Where the heavier nuclei go in LiH₄⁶⁺ as a piece of the triangular lattice

Sites 1–5 are fixed in the xy plane at (0,0), (1,1), (3,1), (5,1) and (6,2), with x in units of 0.35 and y in units of 0.35√3. Arrangement I has Li on 1; II has Li on 2; III has Li on 3. The other sites hold protons. An electron in ℝ³ has H = −½Δ − Σ Zᵢ/rᵢ in atomic units, Zᵢ being the 5 charges and rᵢ its distances to them. How do I, II and III rank by the ground energy E, and by E + U with the nuclear repulsion U?

Bounds are rounded outwards (lower ones down, upper ones up). Differences and the percentage come from the printed bounds.

First, each one's point group, its repulsion, and the upper bound from an atomic orbital exp(−Zᵢrᵢ) on the best site:
I (Cs): U = 6/0.7 + 4/√1.47 + 1/1.4 + 4/√3.43 + 3/√5.88 is in [15.9818, 15.9819]. Site 1 feels the potential 1/0.7 + 1/1.21 + 1/1.85 + 1/2.42 ≈ 3.21, and gives E ≤ −7.63.
II (Cs): U = 8/0.7 + 2/√1.47 + 3/1.4 + 4/√3.43 + 1/√5.88 is in [17.7931, 17.7932]. Site 2 feels the potential 2/0.7 + 1/1.4 + 1/1.85 ≈ 4.11, and gives E ≤ −8.47.
III (C₂h): U = 8/0.7 + 6/√1.47 + 1/1.4 + 2/√3.43 + 1/√5.88 is in [18.5838, 18.5839]. Site 3 feels the potential 2/0.7 + 2/1.21 ≈ 4.51, and gives E ≤ −8.86.

By Lieb's monotonicity theorem, E can't fall if none of the 10 distances shrinks. No matching of equal nuclei does that for any two of I, II and III.

Write E = −k²/2. Relative to −½Δ + k²/2, each k/rᵢ has the eigenvalue 1/n on the nth shell of Sturmians (hydrogen orbitals with exponent k) about its site. Raising these to 1/(N+1) past shell N can only strengthen the attraction, and dropping them only weaken it, so finite matrices enclose E (Birman–Schwinger). The table has these enclosures, and how many of the 3 pairs they order.
N | I | II | III | by E | by E+U | time
2 | [−9.77, −6.09] | [−10.1, −6.7] | [−10.1, −6.9] | 0 | 0 | 80 ms
4 | [−8.33, −7.11] | [−8.93, −8.01] | [−9.16, −8.53] | 1 | 1 | 0.1 s
6 | [−8.03, −7.56] | [−8.73, −8.42] | [−9.03, −8.83] | 3 | 3 | 0.2 s
8 | [−7.94, −7.71] | [−8.68, −8.53] | [−8.990, −8.898] | 3 | 3 | 0.4 s
11 | [−7.890, −7.795] | [−8.644, −8.582] | [−8.972, −8.930] | 3 | 3 | 3.2 s

With the best bounds above, the differences in E are II − III in [0.28, 0.39] and I − II in [0.69, 0.85]. So III < II < I. The widest enclosure is 9.1% of the least difference between III and I, 1.04. The differences in E + U are II − I in [0.96, 1.12] and III − II in [0.40, 0.51]. So I < II < III.